The hyperfine ground state of an organic radical with 13 nuclei

A spin 1/2, S₁, has H = Σ A S₁·I (model values, MHz) with 1 × ¹³C (I = 1/2, A = 50), 6 × ²H (I = 1, A = 24), 2 × ²H (I = 1, A = 12), 1 × ¹H (I = 1/2, A = 10), 2 × ¹H (I = 1/2, A = 8) and 1 × ¹H (I = 1/2, A = 3). Bound the lowest energy E₀.

Bounds are rounded outwards (lower ones down, upper ones up), term by term in the sums for δ. Errors come from the printed bounds.

E₀ is at least the sum of the minima of H's parts, and for spins a ≤ b a dot product lies between −a(b+1) and ab. Nucleus by nucleus, E₀ ≥ −50×(1/2)×(1/2 + 1) − 6×24×(1/2)×(1 + 1) − 2×12×(1/2)×(1 + 1) − 10×(1/2)×(1/2 + 1) − 2×8×(1/2)×(1/2 + 1) − 3×(1/2)×(1/2 + 1) = −227.25.

Call the groups' total spins S₂ to S₇. A star of bonds has no sign problem, so by Perron–Frobenius the ground state has each at its largest size, K = 1/2 for S₂, 6×1 = 6 for S₃, 2×1 = 2 for S₄, 1/2 for S₅, 2×1/2 = 1 for S₆ and 1/2 for S₇. Lieb–Mattis gives its total spin, S = |1/2 + 6 + 2 + 1/2 + 1 + 1/2 − 1/2| = 10. The collinear state gives E₀ ≤ −(1/2)×(50×1/2 + 24×6 + 12×2 + 10×1/2 + 8×1 + 3×1/2) = −103.75, and group by group E₀ ≥ −50×(1/2)×(1/2 + 1) − 24×(1/2)×(6 + 1) − 12×(1/2)×(2 + 1) − 10×(1/2)×(1/2 + 1) − 8×(1/2)×(1 + 1) − 3×(1/2)×(1/2 + 1) = −157.25.

Slice the couplings into nested layers, each with one coupling to a sum of spins S(…):
  26 S₁·S₂ ≥ −26×(1/2)×(1/2 + 1) = −19.5
  12 S₁·S(2,3) ≥ −12×(1/2)×(13/2 + 1) = −45
  2 S₁·S(2,3,4) ≥ −2×(1/2)×(17/2 + 1) = −9.5
  2 S₁·S(2,3,4,5) ≥ −2×(1/2)×(9 + 1) = −10
  5 S₁·S(2…6) ≥ −5×(1/2)×(10 + 1) = −27.5
  3 S₁·S(2…7) ≥ −3×(1/2)×(21/2 + 1) = −17.25
So E₀ ≥ −128.75.

For spin 1/2 and A > 0 the ground state has every group up and the central spin down, mixed with single flip-flops. Its energy is −ΣAK/2 − δ, where the secular equation reads δ = Σ A²K/(2ΣAK + 2δ − A). Here 2ΣAK = 415 and A²K = 50²×1/2 = 1250, 24²×6 = 3456, 12²×2 = 288, 10²×1/2 = 50, 8²×1 = 64, 3²×1/2 = 4.5. The right side falls with δ, so upper and lower bounds alternate, starting from half the largest A:
  δ ≤ 25 gives δ ≥ 1250/415 + 3456/441 + 288/453 + 50/455 + 64/457 + 4.5/462 ≥ 3.01 + 7.83 + 0.63 + 0.1 + 0.14 + 0.009 = 11.719
  δ ≥ 11.719 gives δ ≤ 1250/388.438 + 3456/414.438 + 288/426.438 + 50/428.438 + 64/430.438 + 4.5/435.438 ≤ 3.22 + 8.34 + 0.68 + 0.12 + 0.15 + 0.02 = 12.53
  δ ≤ 12.53 gives δ ≥ 1250/390.06 + 3456/416.06 + 288/428.06 + 50/430.06 + 64/432.06 + 4.5/437.06 ≥ 3.204 + 8.306 + 0.672 + 0.116 + 0.148 + 0.01 = 12.456
  δ ≥ 12.456 gives δ ≤ 1250/389.912 + 3456/415.912 + 288/427.912 + 50/429.912 + 64/431.912 + 4.5/436.912 ≤ 3.206 + 8.31 + 0.674 + 0.117 + 0.149 + 0.011 = 12.467
So E₀ ≥ −(415/4 + 12.467) = −116.217, and E₀ ≤ −116.206.

From above, couple spins of sizes a and b to c (a ⊗ b → c), step by step. In a coupled state Sᵢ acts as gᵢS(X) (projection theorem), with g = 1 at first. Joining X to Y adds the energy G times the product S(X)·S(Y), where G = Σ A gᵢgⱼ over the bonds between them:
  Align S(2,3,4) to 17/2: g = 1/17 for spin 1/2, 4/17 for spin 2 and 12/17 for spin 6.
  Align S(5,6,7) to 2: g = 1/4 for spin 1/2 and 1/2 for spin 1.
  S₁ with S(2,3,4), 1/2 ⊗ 17/2 → 8: product (72 − 0.75 − 80.75)/2 = −4.75, G = 50×(1/17) + 24×(12/17) + 12×(4/17) = 386/17, energy −3667/34; g scales by (0.75 − 4.75)/72 = −1/18 and 19/18.
  S(1,2,3,4) with S(5,6,7), 8 ⊗ 2 → 10: product (110 − 72 − 6)/2 = 16, G = 10×(−1/18)×(1/4) + 8×(−1/18)×(1/2) + 3×(−1/18)×(1/4) = −29/72, energy −58/9.
So E₀ ≤ −3667/34 − 58/9 < −114.29, with S = 10.

Diagonalizing 7 states certifies −116.2128 ≤ E₀ ≤ −116.2127 MHz. Measured from the upper end, and relative to the 12.4627 that it gains below the collinear state, the errors are 891% for nuclei, 329% for groups, 101% for layers, 0.035% for δ's lower bound on E₀ and 15% for the coupled state. At total Sᶻ = 10, ⟨Sᶻ⟩ ≈ −0.443 for S₁, 0.484 for S₂, 5.962 for S₃, 1.997 for S₄, 0.499 for S₅, 0.999 for S₆ and 0.500 for S₇, which add up to it apart from rounding.